Boundary terms in a cluster bound for the Hubbard model on the zigzag ladder at n = 1

Spin-½ electrons move on an infinite one-dimensional lattice. The bonds are of two types:
  α (first neighbours): j–(j+1), with t = 1
  β (second neighbours): j–(j+2), with t = 0.8
Each site has four bonds.

  H = −Σ_bonds t T_ij + Σ_sites U d_i,

with T_ij = Σ_σ (c†_iσ c_jσ + h.c.), n_i = n_i↑ + n_i↓ and d_i = n_i↑ n_i↓. Here U = 4. There is n = 1 electron per site, and e is the ground-state energy per site.

Take 6 consecutive sites, numbered 1 to 6. Which equalities between the means of equivalent operators raise its lower bound on e most, once the weights of H's own terms are optimized?

Bounds are rounded outwards (lower ones down, upper ones up). Gaps and percentages come from the printed numbers.

Averaging a ground state over the lattice's symmetries keeps its energy and gives equivalent terms equal means. So if a cluster operator h has the same total coefficient, for each type of term, as one cell of H − μ Σ n_i, then e − μ = ⟨h⟩, which is at least the lowest level λ of h over all sectors of particle number and Sᶻ. Each bound has its own best μ, and a cluster's means refer to a mixture of the lowest states of h with the right density. The cluster has the bonds α 12 23 34 45 56, β 13 24 35 46. Equal weights give
  h = −0.2(T_12 + T_13 + T_23 + T_24 + T_34 + T_35 + T_45 + T_46 + T_56) + (2/3)(d_1 + d_2 + d_3 + d_4 + d_5 + d_6) − μ[(1/6)(n_1 + n_2 + n_3 + n_4 + n_5 + n_6)],
and e ≥ −0.8358 at μ ≈ 2.81. The largest sector has 400 states. Some of the means that should agree are (uncertified)
  d_1 0.081, d_2 0.169, d_3 0.124;
  T_12 0.889, T_23 0.151, T_34 0.353;
  T_13 1.085, T_24 1.033;
  n_1 0.917, n_2 1.091, n_3 0.992.
The optimized weights, at μ = 2.33, round to
  h = −0.21(T_12 + T_56)/2 − 0.48(T_23 + T_45)/2 − 0.31 T_34 − 0.31(T_13 + T_46)/2 − 0.49(T_24 + T_35)/2 + 0.36(d_1 + d_6)/2 + 1.24(d_2 + d_5)/2 + 2.4(d_3 + d_4)/2 − 0.21(n_1 + n_6)/2 − 0.67(n_2 + n_5)/2 − 1.45(n_3 + n_4)/2.
With 0, 1, 2, … electrons the lowest levels are about 0.00, −1.31, −2.39, −2.73, −3.01, −3.092, −3.100, −3.064, −2.97, −2.64, −2.19, −1.48, −0.66. The proved minimum gives e ≥ −3.0998 + 2.33 = −0.7698. A separate certificate, not shown, has less rounded coefficients, and its own minimum over all particle numbers gives −0.7685.

Upper bounds come from trial states. Uncorrelated sites, filled at random so as to minimize just the on-site terms, have energy 0. A Hartree–Fock state in a quadrupled cell (local spins up to 0.35, hardly any net spin) gives e ≤ −0.5335. Matrix-product states of bond dimension 16, 40 and 100 give e ≤ −0.6169, −0.6347 and −0.6415. A gap is the distance from a lower bound to −0.6415, relative to the energy 0.6415 gained over the uncorrelated sites.

If operators F and G are equivalent in the lattice, a multiple of F − G may be added to h, and the best one forces ⟨F⟩ = ⟨G⟩. Below, operators are averaged over the permutations generated by (1 6)(2 5)(3 4). We write S_i for the spin at i, X_ij = Σ_σ (c†_iσ c_jσ + h.c.) n_i,−σ, Y_ij = Σ_σ (c†_iσ c_jσ + h.c.)(n_i,−σ − n_j,−σ)² and S_ij = ½ c†_i σ c_j + h.c. (σ being the Pauli matrices). For the five types of operator whose means disagree most, among simple ones on up to three orbitals, imposing just the most violated relation gives
  n_2 T_14 − n_3 T_25, with mean 0.265: e ≥ −0.7602;
  T_14 − T_25, with mean 0.265: e ≥ −0.7593;
  n_2 T_36 − n_1 T_25, with mean 0.243: e ≥ −0.7597;
  Y_14 − Y_25, with mean 0.162: e ≥ −0.7632;
  X_36 − X_25, with mean 0.147: e ≥ −0.7604.
Each step below makes such trials and keeps the best, reoptimizing all coefficients.
step | F | G | ⟨F⟩, ⟨G⟩ before | both after | lower bound | its rise as a share of the starting gap
1 | T_14 | T_25 | −0.381, −0.646 | −0.465 | −0.7593 | 7.2%
2 | S_1·S_23 | S_3·S_12 | −0.047, −0.153 | −0.125 | −0.7549 | 3.5%
3 | S_2·S_45 | S_1·S_34 | 0.158, 0.109 | 0.125 | −0.7523 | 2.0%
4 | S_2·S_36 | S_1·S_25 | 0.009, −0.027 | 0.008 | −0.7513 | 0.8%
5 | X_25 | X_14 | −0.218, −0.250 | −0.231 | −0.7503 | 0.8%
6 | X_23 | X_21 | 0.397, 0.361 | 0.383 | −0.7494 | 0.7%
7 | n_1 T_45 | n_2 T_56 | 0.744, 0.708 | 0.735 | −0.7479 | 1.2%
8 | X_32 | X_12 | 0.395, 0.363 | 0.389 | −0.7464 | 1.2%
9 | X_26 | X_15 | −0.076, −0.123 | −0.095 | −0.7453 | 0.9%

At step 8 the largest mismatch, 0.037 between X_26 and X_15, would have gained 0.0007, against 0.0015 for the one kept.

Optimizing the weights of H's terms imposes 7 relations and gives −0.7685. Whole families, with P_ij = c†_i↑ c†_i↓ c_j↓ c_j↑ + h.c. and R_kij = c†_k↑ c†_k↓ (c_i↓ c_j↑ + c_j↓ c_i↑) + h.c., add to that:
family | more relations | lower bound | share of that gap closed
+ S_k·S_ij | 14 | −0.7505 | 14%
+ n_k S_i·S_j | 14 | −0.7532 | 12%
+ X_ij | 10 | −0.7549 | 11%
+ n_k T_ij | 14 | −0.7561 | 10%
+ d_k S_i·S_j | 14 | −0.7570 | 9.1%
+ R_kij | 14 | −0.7571 | 9.0%
+ d_k T_ij | 14 | −0.7587 | 7.7%
+ T_ij | 1 | −0.7593 | 7.2%
+ S_i·S_j | 4 | −0.7599 | 6.8%
+ Y_ij | 4 | −0.7616 | 5.4%
+ n_i d_j | 10 | −0.7639 | 3.6%
+ n_i n_j | 4 | −0.7642 | 3.4%
+ n_k n_i n_j | 4 | −0.7645 | 3.1%
+ P_ij | 4 | −0.7681 | 0.3%
+ d_i d_j | 4 | −0.7681 | 0.3%
+ the families on up to two orbitals together | 41 | −0.7433 | 20%
+ the families on up to three orbitals together | 129 | −0.7344 | 27%
The first eight families' largest mismatches at the optimized weights are S_2·S_45 0.177 against S_1·S_34 0.086; n_2 S_1·S_4 −0.019 against n_3 S_2·S_5 −0.133; X_36 −0.135 against X_25 −0.282; n_2 T_14 −0.476 against n_3 T_25 −0.741; d_2 S_1·S_4 −0.014 against d_3 S_2·S_5 −0.032; R_356 −0.048 against R_245 −0.092; d_3 T_14 −0.116 against d_3 T_25 −0.151; T_14 −0.381 against T_25 −0.646.
The last row took 19 s from a warm start, and the nine chosen relations reach 68% of its gain over their starting point.

The gap 0.0929 of the best bound splits among the terms of H by the difference of their uncertified means:
term | coefficient per site | mean in the bound | in the best trial state | part of the gap
d_i | 4 | 0.1410 | 0.1321 | −0.036
T_ij on α bonds | −1 | 0.7103 | 0.6898 | 0.021
T_ij on β bonds | −0.8 | 0.7348 | 0.6000 | 0.108

Result: −0.7344 ≤ e ≤ −0.6415, a gap of 14%. The lower bound comes from adding the families on up to three orbitals together, by a separate certificate that is not shown. The best mean-field energy found, −0.5335, is too high by 0.1080 to 0.2009.